Ground-state bootstrap of two coupled Kerr oscillators

Bosonic modes a and b have, with no cut-off on the number of quanta,
  H = a†²a² + a†a + b†²b² − b†b + (a†²b + b†a²).
Bound its lowest eigenvalue E₀ on both sides.

Bounds, including derived ones, are rounded outwards (lower ones down, upper ones up). Widths, growth factors and percentages come from the printed numbers.

H conserves a†a + 2b†b. Means are taken in a ground state, averaged over all phase rotations that fix H and complex conjugation, so they are real. The equations of motion are
  [a, H] = 2a†a² + 2a†b + a
  [b, H] = 2b†b² + a² − b
Stationarity, ⟨[O, H]⟩ = 0, gives
  O = b†a²: 4⟨a†b†a³⟩ − 2⟨b†²a²b⟩ − ⟨a†²a²⟩ + 4⟨a†b†ab⟩ + 5⟨b†a²⟩ + 2⟨b†b⟩ = 0
No operator lowers the ground energy, so ⟨O†[H, O]⟩ ≥ 0:
  O = a: −2⟨a†²a²⟩ − 2⟨b†a²⟩ − ⟨a†a⟩ ≥ 0
  O = a†: 2⟨a†²a²⟩ + 2⟨b†a²⟩ + 5⟨a†a⟩ + 1 ≥ 0
  O = b: −2⟨b†²b²⟩ − ⟨b†a²⟩ + ⟨b†b⟩ ≥ 0
  O = b†: 2⟨b†²b²⟩ + ⟨b†a²⟩ + 3⟨b†b⟩ − 1 ≥ 0
  O = a†a: −4⟨b†a²⟩ ≥ 0
  O = a†b: 2⟨a†²b†a²b⟩ − 2⟨a†b†²ab²⟩ − ⟨a†b†a³⟩ + 2⟨b†²a²b⟩ + 6⟨a†b†ab⟩ − 2⟨b†²b²⟩ − ⟨b†a²⟩ + 2⟨b†b⟩ ≥ 0

A product of two consecutive integers is nonnegative, so it may be subtracted:
  H − 0.00081(a†a − 1)(a†a − 2) − 0.6(b†b − 1)(b†b − 2) − 0.0018(a†a + b†b − 1)(a†a + b†b − 2) − 0.0007(a†a + b†b − 2)(a†a + b†b − 3) = 0.99669a†²a² − 0.005a†b†ab + 0.3975b†²b² + (a†²b + b†a²) + 1.00802a†a + 0.2064b†b − 1.20942
This equals −1.6 + Σ v†Gv, where the positive pivots of G's Gaussian elimination show that it is a sum of squares:
  v = (b†b, a†a, 1), G = [0.3975, −0.0875, −0.38555; −0.0875, 0.021, 0.08351; −0.38555, 0.08351, 0.39058], pivots ≈ 0.40, 0.0017, 0.016
    v†Gv = 0.021a†²a² − 0.175a†b†ab + 0.3975b†²b² + 0.18802a†a − 0.3736b†b + 0.39058
  v = (a†b, a), G = [0.17, 0.37; 0.37, 0.82], pivots ≈ 0.17, 0.015
    v†Gv = 0.17a†b†ab + 0.37(a†²b + b†a²) + 0.82a†a + 0.17b†b
  v = (a², b), G = [0.97569, 0.63; 0.63, 0.41], pivots ≈ 0.98, 0.0032
    v†Gv = 0.97569a†²a² + 0.63(a†²b + b†a²) + 0.41b†b
So E₀ ≥ −1.6. With squares only, the optimum has ⟨(b†b − 1)(b†b − 2)⟩ = −0.21, which no whole number of quanta allows. Imposing the sign of such products, near the mean numbers that diagonalization gives for the Kerr modes and their total, closes 32% of its distance from the best upper bound found below.

By themselves, squares O†O with O above degree 2 add nothing, since their leading terms can't cancel. They count in the rows that impose both ⟨O†O⟩ ≥ 0 and ⟨O†[H, O]⟩ ≥ 0, which do not use the products. The table has the least and greatest ⟨H⟩ that the constraints allow, for all O up to a degree, from exactly checked semidefinite duals. The width between them is relative to 1.05, the best upper bound's gain over the best coherent state, whose energy is about −0.323.

constraints | free moments | lower | upper | width | seconds
squares only | 6 | −1.663 | none | — | 0.06
squares and such products | 6 | −1.571 | none | — | 0.09
both, degree 2 | 11 | −1.663 | −0.183 | 1.4 | 0.1
both, degree 3 | 19 | −1.466 | −1.001 | 0.44 | 0.3
both, degree 4 | 28 | −1.37228133 | −1.37228132 | 9.5×10⁻⁹ | 0.6

A trial state with 30 oscillator states a mode gives E₀ ≤ −1.37228132. With constraints left out at degree 3, each bound's distance from the opposite end of the best interval, [−1.37228133, −1.37228132], grows by the factor in brackets:

restriction | lower | upper
O above degree 2 only annihilates | −1.663 (×3.1) | −0.192 (×3.2)
O above degree 2 has at most one creation operator | −1.498 (×1.3) | −0.222 (×3.1)
no O above degree 2 mixes modes | −1.644 (×2.9) | −0.733 (×1.7)
⟨O†[H, O]⟩ ≥ 0 only to degree 2, stationarity kept | −1.474 (×1.1) | −0.222 (×3.1)
⟨O†O⟩ only to degree 2 | −1.663 (×3.1) | −0.563 (×2.2)

With ⟨H⟩ at most the trial state's energy, the constraints bound other means, beside uncertified values.

mean of | certified at degree 3 | an optimum with squares only
a†a | [0.12, 0.45] | 0.39
b†b | [0.93, 1.55] | 1.32
a†²a² | [0.12, 0.47] | 0.56
a†b†ab | [−0.01, 0.42] | 0.57

The best coherent state, rounded to a = −0.6 and b = −0.8, gives E₀ ≤ −0.316. On the Fock states |0, 1⟩, |2, 0⟩,
  H = [−1, √2; √2, 4],
and the vector (1, −0.26) gives E₀ ≤ −1.37222. The ratio ⟨a†²a²⟩/⟨a†a⟩² is in [0.5, 33], which doesn't decide between bunching and antibunching.